Exactly solvable pieces for the SU(3) Heisenberg model on the Union Jack lattice with centred triangles, J = (1, 1, 1, 1)

SU(3) spins, each with three colours, sit on the infinite Union Jack lattice with centred triangles. Its 2D cell has six sites (A, B, C1 to C4), and A(1,0) is A shifted by (1,0) cells. Each cell's 18 bonds form four symmetry classes:
class 1, J₁ = 1: A–A(1,0), A–A(0,1) (making a connected net)
class 2, J₂ = 1: A–B, A–B(1,0), A–B(0,−1), A–B(1,−1) (making a connected net)
class 3, J₃ = 1: A–C1, A–C1(1,0), A–C2, A–C2(1,0), A–C3, A–C3(0,−1), A–C4, A–C4(0,−1) (spokes, making a connected net)
class 4, J₄ = 1: B–C1(0,1), B–C2, B–C3, B–C4(−1,0) (spokes, making four-arm stars)
H = Σ J Pᵢⱼ counts each bond once, and Pᵢⱼ swaps two sites' colours. Bound the ground-state energy per site, e.

Decimal bounds are rounded outwards (lower ones down, upper ones up). Gaps and percentages come from the printed numbers.

Let pₖ be the mean of ⟨P⟩ over class k. The classes have 1/3, 2/3, 4/3 and 2/3 bonds per site, so e = (1/3)p₁ + (2/3)p₂ + (4/3)p₃ + (2/3)p₄. An operator inequality on a small piece, averaged over its symmetry copies, constrains p₁, p₂, p₃ and p₄ in any state. Minimizing e under such constraints gives a lower bound. A piece's sites are numbered as listed. The sum C of all swaps within a set equals Σ (column − row) over the boxes of its Young diagram, which has at most three rows, and subsets' diagrams combine by the Littlewood–Richardson rule. Diagrams are given by row lengths, in the order of the C terms.

Single bonds allow −1 ≤ p₁, p₂, p₃, p₄ ≤ 1, so e ≥ −3, with the optimum p = (−1, −1, −1, −1).

Stars.
(a) On the eight-arm star {A, C1, C2, C3, C4, C1(1,0), C2(1,0), C3(0,−1), C4(0,−1)}, P₁₂+P₁₃+P₁₄+P₁₅+P₁₆+P₁₇+P₁₈+P₁₉ = C(1…9) − C(2…9) has minimum −2, at [4,4,1] [4,4] (C = 6, 8), [5,3,1] [5,3] (C = 8, 10), [6,2,1] [6,2] (C = 12, 14) and others, and next −1. Its eight bonds of class 3 give 8p₃ ≥ −2, which the last optimum's −8 violates.
(b) The eight-arm star {B, A, C2, C3, A(−1,0), A(0,1), C1(0,1), C4(−1,0), A(−1,1)} has the levels of (a). Its bonds 1–2, 1–5, 1–6, 1–9 (class 2) and 1–3, 1–4, 1–7, 1–8 (class 4) give 4p₂ + 4p₄ ≥ −2, which the last optimum's −8 violates.
(c) On the twelve-arm star {A, C1, C2, C3, C4, A(1,0), A(−1,0), A(0,1), A(0,−1), C1(1,0), C2(1,0), C3(0,−1), C4(0,−1)}, P₁₂+P₁₃+P₁₄+P₁₅+P₁₆+P₁₇+P₁₈+P₁₉+P₁,₁₀+P₁,₁₁+P₁,₁₂+P₁,₁₃ = C(1…13) − C(2…13) has minimum −2, at [6,6,1] [6,6] (C = 22, 24), [7,5,1] [7,5] (C = 24, 26), [8,4,1] [8,4] (C = 28, 30) and others, and next −1. Its four class-1 and eight class-3 bonds give 4p₁ + 8p₃ ≥ −2, which the last optimum's −12 violates.
By (a), (b) and (c), e = (1/12)(8p₃) + (1/6)(4p₂ + 4p₄) + (1/12)(4p₁ + 8p₃) ≥ −1/6 − 1/3 − 1/6 = −2/3, now at p = (0, 0, −1/4, −1/2).

Simplices.
(d) On the tetrahedron {A, B, C3, A(0,1)}, P₁₂+P₁₃+P₁₄+P₂₃+P₂₄+P₃₄ = C(1…4) has minimum −2, at [2,1,1], and next 0, at [2,2]. Its bonds 1–4 (class 1), 1–2, 2–4 (class 2), 1–3, 3–4 (class 3) and 2–3 (class 4) give p₁ + 2p₂ + 2p₃ + p₄ ≥ −2, which the last optimum's −1 satisfies.
They gain nothing, as p = (0, 0, −1/4, −1/2) still satisfies all 4 inequalities kept for these pieces. The others aren't listed here.

Complete multipartite pieces.
(e) On the square {A, B, C2, C3} (opposite corners first), P₁₃+P₁₄+P₂₃+P₂₄ = C(1…4) − C(3,4) − C(1,2) has minimum −2, at [2,1,1] [2] [1,1] (C = −2, 1, −1) and [2,2] [2] [2] (C = 0, 1, 1), up to swapping like groups of sites, and next 0, for example at [2,1,1] [1,1] [1,1] (C = −2, −1, −1). Its bonds 1–3, 1–4 (class 3) and 2–3, 2–4 (class 4) give 2p₃ + 2p₄ ≥ −2, which the last optimum's −3/2 satisfies.
They gain nothing, as p = (0, 0, −1/4, −1/2) still satisfies all 14 inequalities kept for these pieces. The others aren't listed here.

Pieces with weighted inner bonds gain nothing, as p = (0, 0, −1/4, −1/2) still satisfies all 106 inequalities kept for these pieces, which aren't listed here.

Trial states give upper bounds.
A group of n sites, antisymmetrized in n colours, has P = −1 inside. Between groups of n and m sites with s colours in common, ⟨P⟩ = s/(nm).
Colour {A, C3, A(0,1)} with 1,2,3, {B, C1(0,1), C4(−1,0)} with 1,2,3, {C1, B(0,−1), C2(0,−1)} with 1,2,3, {C2} with 1, {C3(0,1)} with 1 and {C4(0,1)} with 1, and repeat by (1,0) and (0,2). Then p₁ = (−1 + 3 × 1/3)/4 = 0, p₂ = 1/3, p₃ = (2 × (−1) + 14 × 1/3)/16 = 1/6 and p₄ = (4 × (−1) + 4 × 1/3)/8 = −1/3, so e ≤ 2/9 < 0.2223.
Random colours have e = 1, and the trial state gains 7/9 on that.

Each row keeps the pieces above it, except in the last column. Gaps run from the exact fractions above to the 2/9 of the trial state, relative to that gain.
pieces added | inequalities kept for these pieces (the strongest for each left side) | e ≥ | gap | e ≥ from these and single bonds
single bonds | 8 | −3.0000 | 414% | −3.0000
stars | 17 | −0.6667 | 114% | −0.6667
simplices | 4 | −0.6667 | 114% | −1.6667
complete multipartite pieces | 14 | −0.6667 | 114% | −1.2000
pieces with weighted inner bonds | 106 | −0.6667 | 114% | −1.1482
The last column also rests on:
  4p₃ ≥ −2, from equal weights on the square {A, A(1,0), C1(1,0), C2(1,0)} (opposite corners first)
  2p₁ + 3p₂ + 2p₃ + 2p₄ ≥ −3, from equal weights on the complete multipartite graph of 1 + 1 + 4 sites {A, B, C2, C3, A(−1,0), A(0,1)}
  p₁ + 4p₂ + 4p₃ ≥ −3, from equal weights on the complete multipartite graph of 1 + 1 + 4 sites {A, A(1,0), B(1,0), C1(1,0), C2(1,0), B(1,−1)}
  −p₁ − 2p₂ + 6p₃ + 3p₄ ≥ −6, from weights 3 (1–2, 1–3, 1–4) and −1 (2–3, 2–4, 3–4) on the tetrahedron {C1, A, A(−1,0), B(0,−1)}
  2p₁ + 4p₂ + 5p₃ + 4p₄ ≥ −5, from weights 2 (1–2, 1–3, 1–4, 1–5, 2–3, 2–4, 2–5) and 1 (4–5) on the 5-site piece {A, B, C3, C2, A(−1,0)}
  2p₁ + 4p₂ + 8p₃ + p₄ ≥ −5, from weights 2 (1–2, 1–3, 1–4, 1–5, 2–3, 2–4, 2–5) and 1 (4–5) on the 5-site piece {A, A(1,0), C1(1,0), B(1,0), C2(1,0)}
  for simplices, e = (2/3)p₃ + (1/3)p₄ + (1/3)(p₁ + 2p₂ + 2p₃ + p₄) ≥ −2/3 − 1/3 − 2/3 = −5/3
  for complete multipartite pieces, e = (1/5)(2p₃ + 2p₄) + (1/10)(4p₃) + (2/15)(2p₁ + 3p₂ + 2p₃ + 2p₄) + (1/15)(p₁ + 4p₂ + 4p₃) ≥ −2/5 − 1/5 − 2/5 − 1/5 = −6/5
  for pieces with weighted inner bonds, e = (1/27)(−p₁ − 2p₂ + 6p₃ + 3p₄) + (10/81)(2p₁ + 4p₂ + 5p₃ + 4p₄) + (5/81)(2p₁ + 4p₂ + 8p₃ + p₄) ≥ −2/9 − 50/81 − 25/81 = −31/27
Of the inequalities kept in all rows together, 130 aren't printed above, as no bound in the table needs them.

So −0.6667 ≤ e ≤ 0.2223. The trial state leaves slack 10/3 in (a), 2 in (b) and 10/3 in (c). Multiplied by 1/12, 1/6 and 1/12, that is 31%, 38% and 31% of the gap of 8/9. With e ≤ 2/9, single bonds and the lettered inequalities force −0.250 ≤ p₃ ≤ 0.667.

With unweighted pieces alone, the bound depends on the number of colours as follows:
colours | inequalities that decide | e ≥
2 | p₂ + p₃ + p₄ ≥ 0 (triangle); p₁ + 2p₃ ≥ 0 (triangle) | 0
3 | 8p₃ ≥ −2 (eight-arm star); 4p₂ + 4p₄ ≥ −2 (eight-arm star); 4p₁ + 8p₃ ≥ −2 (twelve-arm star) | −2/3
4 | 8p₃ ≥ −3 (eight-arm star); 4p₂ + 4p₄ ≥ −3 (eight-arm star); 4p₁ + 8p₃ ≥ −3 (twelve-arm star) | −1
5 | 8p₃ ≥ −4 (eight-arm star); 4p₂ + 4p₄ ≥ −4 (eight-arm star); 4p₁ + 8p₃ ≥ −4 (twelve-arm star) | −4/3
6 | p₄ ≥ −1 (bond); 4p₂ + 8p₃ ≥ −5 (twelve-arm star); 4p₁ + 4p₂ + 8p₃ ≥ −5 (16-arm star) | −3/2
8 | p₄ ≥ −1 (bond); 4p₂ + 8p₃ ≥ −7 (twelve-arm star); 4p₁ + 4p₂ + 8p₃ ≥ −7 (16-arm star) | −11/6